Bound states of a waveguide link with two leads

· · · A B · ·
· ← C D E F ·
· · G H I J K
· · · L M N ·
· O P Q R S ·
← T · · U V ·

The lettered columns are 1, 2, 2, 1, 2 and 1 wide, and the rows, from the top, 2, 2, 2, 1, 1 and 1 high. Each arrow continues its row or column to infinity. With hard walls, bound the eigenvalues λₙ of −∇² below the continuum.

Bounds are rounded outwards (lower ones down, upper ones up). Gaps and binding energies come from the printed numbers.

The leads are 1 and 2 wide, so the continuum's edge is π²/4 = 2.467401. Hersch's method gives each shared border its own number p, and adds p∫ψ² over that border to the energy on one side and −p∫ψ² on the other, which changes nothing in total. Each piece then separates into intervals with these Robin coefficients at their ends (∞ at walls), and λ₁ is at least the lowest piece's level. The table gives each interval's two coefficients and its ground state, with rounded constants and coordinates measured within the piece, and adds up the exact levels, each rounded down.

piece | x ends: ground state | y ends: ground state | level ≥
A | (∞, 0.43): sin(0.990x) | (−0.82, ∞): sinh(0.739(2−y)) | 0.980 − 0.546 = 0.434
B | (−0.43, ∞): sin(1.24(1−x)) | (−1.07, ∞): sinh(1.04(2−y)) | 1.527 − 1.075 = 0.452
C | (1.42, −0.54): sinh(0.458x + 0.33) | (0.03, ∞): sin(0.804(2−y)) | −0.210 + 0.646 = 0.436
D | (0.54, 0.09): cos(0.501x − 0.82) | (−0.1, 0.82): sin(0.430(2−y) + 0.48) | 0.250 + 0.184 = 0.434
E | (−0.09, 0.41): cos(0.505x + 0.18) | (−0.15, 1.07): sin(0.427(2−y) + 0.38) | 0.255 + 0.182 = 0.437
F | (−0.41, ∞): sin(0.361(2−x)) | (−0.27, ∞): sin(0.561(2−y)) | 0.130 + 0.314 = 0.444
G | (∞, −0.59): sinh(0.374x) | (∞, −0.03): sin(0.766y) | −0.140 + 0.586 = 0.446
H | (0.59, −0.03): cos(0.434x − 0.94) | (0.51, 0.1): cos(0.498y − 0.80) | 0.188 + 0.247 = 0.435
I | (0.03, 0.23): cos(0.495x − 0.060) | (0.26, 0.15): cos(0.435y − 0.54) | 0.245 + 0.189 = 0.434
J | (−0.23, 1.6): sin(0.403(2−x) + 0.25) | (0.35, 0.27): cos(0.529y − 0.58) | 0.162 + 0.279 = 0.441
K | (−1.6, ∞): sinh(1.43(1−x)) | (∞, ∞): sin(πy/2) | −2.031 + 2.467 = 0.436
L | (∞, −0.08): sin(0.731x) | (0.82, −0.51): sinh(0.313y + 0.40) | 0.534 − 0.099 = 0.435
M | (0.08, 0.16): cos(0.484x − 0.16) | (0.67, −0.26): cos(0.455y − 0.97) | 0.233 + 0.207 = 0.440
N | (−0.16, ∞): sin(0.668(2−x)) | (0.54, −0.35): sin(0.0307y + 0.057) | 0.445 + 0.0009 = 0.4459
O | (∞, −2.32): sinh(2.27x) | (2.41, ∞): sin(2.37(1−y)) | −5.158 + 5.595 = 0.437
P | (2.32, −3.07): cosh(3.07x + 0.99) | (∞, ∞): sin(πy) | −9.425 + 9.869 = 0.444
Q | (3.07, −0.49): sinh(0.283x + 0.092) | (∞, −0.82): sin(0.722y) | −0.080 + 0.520 = 0.440
R | (0.49, 0.11): cos(0.736x − 0.59) | (1.63, −0.67): sinh(0.317y + 0.20) | 0.541 − 0.101 = 0.440
S | (−0.11, ∞): sin(0.708(2−x)) | (1.03, −0.54): sinh(0.239y + 0.24) | 0.501 − 0.057 = 0.444
T | (3.07, ∞): sin(2.47(1−x)) | (∞, −2.41): sinh(2.37y) | 6.076 − 5.608 = 0.468
U | (∞, 0.07): sin(1.61x) | (∞, −1.63): sinh(1.46y) | 2.605 − 2.146 = 0.459
V | (−0.07, ∞): sin(0.738(2−x)) | (∞, −1.03): sinh(0.301y) | 0.544 − 0.091 = 0.453

The lead at T, with p = −3.07, has π² − 3.07² ≥ 0.444 and the lead at C, with p = −1.42, has π²/4 − 1.42² ≥ 0.451. So λ₁ ≥ 0.434.

Cutting off a lead 1.5 widths down with a Robin wall of coefficient κ leaves a tail that costs at least its threshold minus κ². So λₙ is at least the smaller of that and the cut region's n-th level, which finite elements bound by Lehmann–Goerisch. The same functions, with tails that decay at the rate κ, give upper bounds. Binding is the edge minus the upper bound.

n | widest lead's κ | lower | upper | binding/edge | gap/binding
1 | 1.411 | 0.474710 | 0.474714 | 80.8% | 0.00020%
2 | 1.218 | 0.982201 | 0.982210 | 60.2% | 0.00061%
3 | 1.073 | 1.31412 | 1.31414 | 46.7% | 0.0017%
4 | 0.8584 | 1.73025 | 1.73027 | 29.9% | 0.0027%
5 | 0.8036 | 1.82139 | 1.82142 | 26.2% | 0.0046%

Neumann cuts at the arrows' tails (Robin ones in narrower leads) leave level 6 at or above 2.476, so exactly five levels lie below the edge. The maps give the trial probabilities in percent (uncertified), with the sign of ψ, or ± where both signs matter.

n = 1, with under 1% in the leads:
 ·  ·  1 <1  ·  ·
 ·  3 16  8  4  ·
 ·  3 23 16 12 <1
 ·  ·  4  4  3  ·
<1 <1  1  1  1  ·
<1  ·  · <1 <1  ·

n = 2, with under 1% in the leads:
  ·   ·  +3  +1   ·   ·
  · +10 +22  +3  <1   ·
  ·  +6  ±7  −5 −13  <1
  ·   ·  −3  −7 −10   ·
 <1  <1  −1  −3  −5   ·
 <1   ·   ·  <1  −1   ·

n = 3, with under 1% in the leads:
  ·   ·  +3  +1   ·   ·
  ·  −7  ±7 +13 +14   ·
  · −10 −14  ±4 +11  <1
  ·   ·  −6  −3  −1   ·
 <1  <1  −2  −2  −2   ·
 <1   ·   ·  <1  <1   ·

n = 4, with under 1% in the leads (rounding makes the sum 102%):
  ·   · +18  +4   ·   ·
  ·  +1 +16  ±3  −3   ·
  ·  −2 −10  −5  ±5  <1
  ·   ·  ±1  +3  +8   ·
 <1  <1  +1  +6 +12   ·
 <1   ·   ·  +1  +3   ·

n = 5, with 3% in the leads:
  ·   ·  −2  −1   ·   ·
  · +23  ±5  −2  +2   ·
  ·  +9 −13  −2 +19  +1
  ·   ·  −8  −1  +5   ·
 <1  <1  −2  <1  +2   ·
 <1   ·   ·  <1  <1   ·